Handy–Bessis bounds for a superconducting island with Josephson energy −20 cos φ − 3 cos 2φ + 1.2 cos 3φ

A superconducting island has H = 4n² + V in units of its charging energy e²/2C, with V = −20 cos φ − 3 cos 2φ + 1.2 cos 3φ. The phase φ has period 2π, and n = −i d/dφ counts Cooper pairs, with no cut-off. V has a local minimum of −21.8 at φ = 0; a local minimum of 15.8 at φ = π; local maxima of 15.9 at φ ≈ ±2.76. Bound the lowest level, E₀.

Bounds, including derived ones, are rounded outwards (lower ones down, upper ones up). Widths come from the printed numbers.

The lowest state has no node, so cₜ = ∫ψ cos tφ dφ are the moments of a positive measure. For a test function h, (H − E)h = R with
  R = −4h″ + (−20 cos φ − 3 cos 2φ + 1.2 cos 3φ − E)h.
At E = E₀, ∫Rψ dφ = 0. Taking h = cos tφ gives
  0.6cₜ₊₃ − 1.5cₜ₊₂ − 10cₜ₊₁ + [4t² − E]cₜ − 10cₜ₋₁ − 1.5cₜ₋₂ + 0.6cₜ₋₃ = 0
With c₀ = 1, in terms of E, c₁ and c₂,
  c₃ = (5E + 100c₁ + 15c₂)/6
  c₄ = (200 + 25E + 450c₁ + 20Ec₁ + 263c₂)/12
  c₅ = (3180 + 1375E + 27878c₁ + 300Ec₁ + 5025c₂ + 120Ec₂)/72
  c₆ = (55756 + 4675E + 200E² + 85750c₁ + 9500Ec₁ + 58525c₂ + 1200Ec₂)/144
  c₇ = (−63660 + 189125E + 6000E² + 3644986c₁ + 102900Ec₁ + 2400E²c₁ − 98805c₂ + 73560Ec₂)/864

Their Toeplitz matrix must be positive. Where that fails, some h has R > 0, which the integral above forbids at E₀. At E = −15.6,
  h = 7 + 7 cos φ + 3 cos 2φ + cos 3φ
  h″ = −7 cos φ − 12 cos 2φ − 9 cos 3φ
  R = 35.3 − 43 cos φ − 2 cos 2φ + 19.5 cos 3φ − 10.3 cos 4φ + 0.3 cos 5φ + 0.6 cos 6φ
R is positive, with minimum 0.40 at φ = 0. As h > 0 too, the local energy E + R/h exceeds E, and E₀ > −15.6 (Barta).
At E = −15,
  h = −3.6 − 8.6 cos φ − 2 cos 2φ − cos 3φ
  h″ = 8.6 cos φ + 8 cos 2φ + 9 cos 3φ
  R = 34.4 − 58.2 cos φ + 39.64 cos 2φ − 22.42 cos 3φ + 7.84 cos 4φ + 0.3 cos 5φ − 0.6 cos 6φ
R is positive, with minimum 0.24 at φ ≈ ±0.534. Here h changes sign at φ ≈ ±1.92. Kept only where h < 0, so that hR < 0, the test function is a trial state of energy below E, so E₀ < −15.
The table has the best bounds found as more moments are used, each with an exactly checked h. Diagonalization guides the search for E. The interval's width is relative to the first excitation energy, E₁ − E₀ ≈ 12.9.

moments up to | largest parity block | E₀ | width | seconds
harmonic 4 | 3 | [−20.0, 3.2] | 1.8 | 0.04
harmonic 6 | 4 | [−15.46, −15.04] | 0.033 | 0.03
harmonic 8 | 5 | [−15.236, −15.208] | 0.0022 | 0.03
harmonic 10 | 6 | [−15.22278, −15.22248] | 2.3×10⁻⁵ | 0.04
harmonic 12 | 7 | [−15.222639, −15.222625] | 1.1×10⁻⁶ | 0.05
harmonic 14 | 8 | [−15.2226320, −15.2226319] | 7.8×10⁻⁹ | 0.06

E₀ is concave in the coefficient of cos φ in V, with slope ⟨cos φ⟩. The same method gives E₀ ≥ −16.941252 at −22 and E₀ ≥ −13.515881 at −18. The chords to E₀ ≤ −15.2226319 at −20 put ⟨cos φ⟩ in [0.8533, 0.8594], and diagonalization gives 0.8565.

Let E* be the lowest level for V = −10 cos φ − 3 cos 2φ + 1.2 cos 3φ. With test functions h,
  R = −4h″ + (−10 cos φ − 3 cos 2φ + 1.2 cos 3φ − E)h
  0.6cₜ₊₃ − 1.5cₜ₊₂ − 5cₜ₊₁ + [4t² − E]cₜ − 5cₜ₋₁ − 1.5cₜ₋₂ + 0.6cₜ₋₃ = 0
  c₃ = (5E + 50c₁ + 15c₂)/6
  c₄ = (100 + 25E + 200c₁ + 20Ec₁ + 163c₂)/12
  c₅ = (1680 + 875E + 8528c₁ + 300Ec₁ + 2025c₂ + 120Ec₂)/72
At E = −6.94,
  h = 16.8 + 20 cos φ + 6.4 cos 2φ + cos 3φ
  h″ = −20 cos φ − 25.6 cos 2φ − 9 cos 3φ
  R = 7.592 − 8.86 cos φ + 3.416 cos 2φ + 1.1 cos 3φ − 2.6 cos 4φ + 2.34 cos 5φ + 0.6 cos 6φ
R is positive, with minimum 0.28 at φ ≈ ±0.554. Also h > 0, so E* > −6.94.
At E = −6.76,
  h = −15.2 − 20 cos φ − 6 cos 2φ − cos 3φ
  h″ = 20 cos φ + 24 cos 2φ + 9 cos 3φ
  R = 5.648 − 5.3 cos φ + 2.04 cos 2φ − cos 3φ + 2 cos 4φ − 2.1 cos 5φ − 0.6 cos 6φ
R is positive, with minimum 0.32 at φ ≈ ±1.06. Here h < 0, so the local energy E + R/h is below E, and E* < −6.76.
Moments up to harmonic 14 put E* in [−6.8521440, −6.8521438], and E* − E₀ in [8.3704879, 8.3704882].